Necessary and sufficient conditions for the well 1/(e^r + 1) to bind in two dimensions

In the continuum in two dimensions, H = −∇² − g v(r) (ħ = 1, mass ½), with v(r) = 1/(e^r + 1). For angular momenta m = 1, 2, 4, 5, 6, 7 and 12, bound the coupling at which the first bound state appears.

Bounds and their coefficients are rounded outwards (lower bounds down, sufficient couplings up). The table of lower bounds and the errors come from the printed numbers.

With t = ln r and λ = m, a sector binds exactly when some w(t), which stands for the radial function, has ∫(w′² + λ²w²) dt < g∫q w² dt, where q = r²v. Hölder's inequality and the sharp Sobolev inequality on the line then require g^p I(p) ≥ C(2λ)^(2p−1), with I(p) = ∫q^p dt and C = p^p Γ(p)²/((p − 1)^(p−1) Γ(2p)) (Glaser–Martin–Grosse–Thirring). p = 1 is Bargmann's condition.

I(1) = ∫ r/(1 + e^r) dr ≈ 0.822467, so g ≥ 2.4317λ
I(5/4) = ∫ r^(3/2)/(1 + e^r)^(5/4) dr ≈ 0.606425, so g ≥ 3.8471λ^(6/5)
I(3/2) = ∫ r²/(1 + e^r)^(3/2) dr ≈ 0.457975, so g ≥ 4.2982λ^(4/3)
I(2) = ∫ r³/(1 + e^r)² dr ≈ 0.272941, so g ≥ 4.4204λ^(3/2)
I(3) = ∫ r⁵/(1 + e^r)³ dr ≈ 0.106542, so g ≥ 4.0732λ^(5/3)
I(4) = ∫ r⁷/(1 + e^r)⁴ dr ≈ 0.0443262, so g ≥ 3.7395λ^(7/4)
I(6) = ∫ r¹¹/(1 + e^r)⁶ dr ≈ 0.00839446, so g ≥ 3.3095λ^(11/6)
p → ∞ is Hardy's bound. q peaks at r ≈ 2.22, where dq/dr = 2r/(1 + e^r) − r²e^r/(1 + e^r)² vanishes, and q ≤ 0.48284 gives g ≥ 2.0710λ².

The resulting lower bounds on g are:
m | p = 1 | 5/4 | 3/2 | 2 | 3 | 4 | 6 | ∞
1 | 2.43 | 3.84 | 4.29 | 4.420 | 4.07 | 3.73 | 3.30 | 2.07
2 | 4.86 | 8.83 | 10.8 | 12.50 | 12.931 | 12.57 | 11.7 | 8.28
4 | 9.72 | 20.3 | 27.2 | 35.3 | 41.0 | 42.30 | 42.02 | 33.1
5 | 12.1 | 26.5 | 36.7 | 49.4 | 59.5 | 62.51 | 63.27 | 51.7
6 | 14.5 | 33.0 | 46.8 | 64.9 | 80.6 | 86.0 | 88.383 | 74.5
7 | 17.0 | 39.7 | 57.5 | 81.8 | 104 | 112.6 | 117.24 | 101
12 | 29.1 | 75.8 | 118 | 183 | 256 | 289 | 314 | 298

Any trial w gives a sufficient coupling, the left side's integral over the right's. Calogero's has a kink at r = R, and the Sobolev optimizers are smooth.
m = 1: min(r/R, R/r) with R = 2.1 gives 2/0.35499, or 5.64. sech(ln(r/2)) gives (8/3)/0.596466, or 4.471.
m = 2: min(r/R, R/r)² with R = 2.2 gives 4/0.21493, or 18.7. sech²(ln(r/2)) gives (32/5)/0.490866, or 13.039.
m = 4: min(r/R, R/r)⁴ with R = 2.2 gives 8/0.11656, or 68.7. sech³(4 ln(r/2.1)/3) gives (512/35)/0.343790, or 42.551.
m = 5: min(r/R, R/r)⁵ with R = 2.2 gives 10/0.094370, or 106.0. sech⁵(ln(r/2.1)) gives (5120/231)/0.349104, or 63.490.
m = 6: min(r/R, R/r)⁶ with R = 2.2 gives 12/0.079175, or 151.6. sech⁵(6 ln(r/2.1)/5) gives (2048/77)/0.300382, or 88.546.
m = 7: min(r/R, R/r)⁷ with R = 2.2 gives 14/0.068148, or 206. sech⁵(7 ln(r/2.2)/5) gives (1024/33)/0.262921, or 118.03.
m = 12: min(r/R, R/r)¹² with R = 2.2 gives 24/0.040066, or 600. sech⁸(3 ln(r/2.2)/2) gives (786432/12155)/0.197912, or 327.0.

A validated node count gives the true thresholds, and relative errors are measured from the middle of its interval. The table has them for the better upper bound and for the best finite p above. Its last columns share out the latter's loss, unless that is negligible, between the two inequalities, in the true state (uncertified).
m | between | upper bound's error | p | its error | Hölder's share | Sobolev's
1 | 4.4558 and 4.4559 | 0.34% | 2 | 0.80% | 75% | 25%
2 | 12.9985 and 12.9986 | 0.31% | 3 | 0.52% | 68% | 32%
4 | 42.4574 and 42.4575 | 0.22% | 4 | 0.37% | 62% | 38%
5 | 63.3909 and 63.3910 | 0.16% | 6 | 0.19% | 60% | 40%
6 | 88.4641 and 88.4642 | 0.093% | 6 | 0.092% | 67% | 33%
7 | 117.678 and 117.679 | 0.30% | 6 | 0.37% | 57% | 43%
12 | 325.87 and 325.88 | 0.35% | 6 | 3.6% | 53% | 47%